Weighted clusters for the spin-1/2 XY model on the hyperoctagon lattice, Δ = 0

Spins 1/2 sit on the infinite hyperoctagon lattice (the cubic three-coordinated net (10,3)-a). Its 3D cell has four sites (A1 to A4), and A3(0,1,0) is A3 shifted by (0,1,0) cells. Each cell's six bonds are equivalent, with J = 1: A1–A2, A1–A3(0,1,0), A1–A4(0,0,−1), A2–A3, A2–A4, A3–A4(1,0,0).
H = Σ J (SˣᵢSˣⱼ + SʸᵢSʸⱼ + Δ SᶻᵢSᶻⱼ) counts each bond once, with Δ = 0 and ħ = 1. Bound the ground-state energy per site, e.

Bounds are rounded outwards (lower ones down, upper ones up), and a tiny safety margin can shift even round values. Unless stated otherwise, gaps and percentages come from the printed numbers.

Let t be the mean of ⟨SˣSˣ + SʸSʸ⟩ over the bonds and z that of ⟨SᶻSᶻ⟩ over the bonds. Then e = 1.5 t. One bond splits by its total Sᶻ, with levels −0.5, 0.5, 0. Term by term, e ≥ −(3/2) × 0.5 = −0.7500.

Any state bounds e from above. These repeat a unit along the given cell vectors, perhaps with commuting or disjoint gates on top, so that interval arithmetic can evaluate them on the infinite lattice.
optimized unit | repeated by | e ≤
eight unentangled spins | (1,1,0) (1,0,1) (0,1,1) | −0.375 + 10⁻⁶
eight spins with 12 commuting gates exp(−iθSᶻSᶻ), one a bond, in local axes | (1,1,0) (1,0,1) (0,1,1) | −0.4180
one 16-site cluster | (1,1,2) (1,−1,0) (0,1,−1) | −0.4090
one 16-site cluster joined by two 4-site, two 3-site and one 2-site gate | (1,1,2) (1,−1,0) (0,1,−1) | −0.4226

For Anderson's cluster bound, spread one cell's total couplings, 6 for t and 0 for z, over the matching terms in a cluster, to make an operator W. Averaged over its symmetry copies, ⟨W⟩ = 4e in the ground state, so e ≥ λ/4 for its lowest eigenvalue λ. The weights can be tuned, and other terms added with weights that cancel over equivalent places, since neither changes that average. These are six of 28 clusters tried with tuned weights, each the best trade-off of bound and simplicity in its size range, except V, picked as a weaker contrast:
I, A1 with its three neighbours: A1, A2, A3(0,1,0), A4(0,0,−1)
II, A1 with two of its three neighbours and four further sites: A1, A3(0,1,0), A4(0,0,−1), A2(0,1,0), A2(0,0,−1), A3(−1,0,−1), A4(1,1,0)
III, A1 with its three neighbours and four further sites: A1, A2, A3(0,1,0), A4(0,0,−1), A2(0,1,0), A2(0,0,−1), A3(−1,0,−1), A4(1,1,0)
IV, A1 with its three neighbours and eight further sites: A1, A2, A3(0,1,0), A4(0,0,−1), A2(0,1,0), A2(0,0,−1), A3(−1,0,−1), A4(1,1,0), A3, A4, A3(−1,0,0), A4(1,0,0)
V, a decagon with two of its ten neighbours: A1, A2, A3, A4(1,0,0), A2(1,0,0), A1(1,0,0), A4(1,0,−1), A3(0,0,−1), A2(0,0,−1), A4(0,0,−1), A4, A2(1,0,−1)
VI, a bond with its four neighbours and eight further sites: A1, A2, A3, A4, A3(0,1,0), A4(0,0,−1), A3(−1,0,0), A4(1,0,0), A3(−1,0,−1), A4(1,1,0), A1(0,−1,0), A1(0,0,1), A2(0,1,0), A2(0,0,−1)

The table has certified lower bounds on e, with the number of free weights in brackets. The gap is from a row's best bound to the best trial state's energy, relative to that energy's magnitude, 0.4226.
cluster | sites | bonds | equal weights | tuned weights | added pair terms | added four-site terms | gap | seconds
I | 4 | 3 | −0.5001 | none free | none free | none free | 18% | <0.1
II | 7 | 6 | −0.4714 | −0.4645 (4) | −0.4518 (10) | −0.4516 (20) | 6.9% | 0.2
III | 8 | 7 | −0.4727 | −0.4552 (6) | −0.4451 (18) | −0.4445 (118) | 5.2% | 1
IV | 12 | 11 | −0.4754 | −0.4458 (10) | −0.4395 (50) | not run | 4.0% | 7
V | 12 | 12 | −0.4740 | −0.4651 (6) | −0.4450 (18) | not run | 5.3% | 2
VI | 14 | 13 | −0.4607 | −0.4415 (6) | −0.4374 (30) | not run | 3.5% | 10
On VI, tuned weights close 50% of the gap from −0.4607 and added pair terms 11%.

Number the sites of VI from 1 to 14. Each row's terms share its weight evenly.
for | terms | equal weight | mean in a ground state of that W | tuned weight
t | 1–2 | 6/13 | −0.291 | 1.4
t | 1–5, 1–6, 2–3, 2–4 | 24/13 | −0.254 | 3.6
t | 3–8, 4–7, 5–10, 6–9 | 24/13 | −0.336 | 0.5
t | 3–11, 4–12, 5–13, 6–14 | 24/13 | −0.336 | 0.5
z | 1–2 | 0 | −0.067 | −0.2
z | 1–5, 1–6, 2–3, 2–4 | 0 | −0.046 | −0.8
z | 3–8, 4–7, 5–10, 6–9 | 0 | −0.096 | 0.5
z | 3–11, 4–12, 5–13, 6–14 | 0 | −0.096 | 0.5
Equal weights let t be −0.336 on 3–8 but −0.254 on the equivalent 1–5. Tuning gives these two terms the weights 0.13 and 0.90, and both means become −0.294 in a mixture of the tuned W's lowest states. For total Sᶻ = 0, 1, 2, 3, 4, W's lowest levels are −1.7664, −1.7596, −1.7372, −1.6898, −1.5650, and no other sector goes below the least of them. With these rounded weights, interval Cholesky factorization proves W ≥ −1.7665, so e ≥ −0.4417. The table's −0.4415 comes from a separate certificate, with the weights tuned to seven decimals.

That optimum still tells apart operators that the lattice makes equivalent. Added terms equalize the sets (a), (b) and (c) in turn, each the best of up to four tried, using seven of the 24 further free weights.
set | added terms | mean just before its turn | weight
(a) | SˣSˣ + SʸSʸ on 1–3, 1–4, 2–5, 2–6 | 0.230 | −0.4
(a) | SˣSˣ + SʸSʸ on 1–9, 1–10, 2–7, 2–8 | 0.227 | −0.2
(a) | SˣSˣ + SʸSʸ on 1–13, 1–14, 2–11, 2–12 | 0.227 | 0
(a) | SˣSˣ + SʸSʸ on 3–4, 5–6 | 0.243 | 0.2
(a) | SˣSˣ + SʸSʸ on 7–12, 8–11, 9–14, 10–13 | 0.259 | 0.4
(b) | SˣSˣ + SʸSʸ on 3–10, 4–9, 5–8, 6–7 | 0.233 | −0.1
(b) | SˣSˣ + SʸSʸ on 3–14, 4–13, 5–12, 6–11 | 0.232 | 0
(b) | SˣSˣ + SʸSʸ on 7–11, 8–12, 9–13, 10–14 | 0.264 | 0.1
(c) | SˣSˣ + SʸSʸ on 3–9, 4–10, 5–7, 6–8 | 0.232 | −0.1
(c) | SˣSˣ + SʸSʸ on 11–12, 13–14 | 0.272 | 0.1
The eight earlier weights are now 0.7, 3.3, 0.6, 1.4, 0.4, −0.4, 0.6, −0.6. With this rounding, W ≥ −1.7562, so e ≥ −0.4391, a gain of 0.0026. With unrounded weights, the three steps bring 66.4%, 16.5% and 17.1% of the gain. The table's −0.4374 comes from a separate certificate, with all 30 free weights tuned to seven decimals.

The best lower bound is the table's entry for VI with added pair terms, whose certificate isn't printed. So −0.4374 ≤ e ≤ −0.4226, which is 0.0476 to 0.0624 below the unentangled state's −0.375. Quantum Monte Carlo on 864 sites at temperature 1/40 gives an uncertified −0.4248 ± 0.0001, 85% of the way from the lower bound to the upper.
uncertified mean | optimum of cluster VI | best trial state | difference × coefficient in e
t | −0.2916 | −0.2818 | 0.0147
z | −0.0625 | −0.0566 | 0.0000
The last column adds up to 0.0147, which differs from cluster VI's gap of 0.0148 owing to rounding.

Retuning cluster IV, without added terms, at other values of Δ gives these bounds, beside its uncertified means:
Δ | e ≥ | t | z
−0.6 | −0.3954 | −0.29 | −0.04
−0.4 | −0.4098 | −0.29 | −0.05
−0.2 | −0.4266 | −0.30 | −0.06
0.2 | −0.4671 | −0.30 | −0.07
0.4 | −0.4907 | −0.29 | −0.08
0.8 | −0.5460 | −0.28 | −0.10
Used as a trial state at another Δ, the original ground state has energy e + (1.5 z)(Δ), which can't be below that row's bound. Since e ≤ −0.4226, Δ = 0.8 gives z ≥ (−0.5460 + 0.4226)/1.2 ≥ −0.103 and Δ = −0.6 gives z ≤ (−0.3954 + 0.4226)/(−0.9) ≤ −0.030.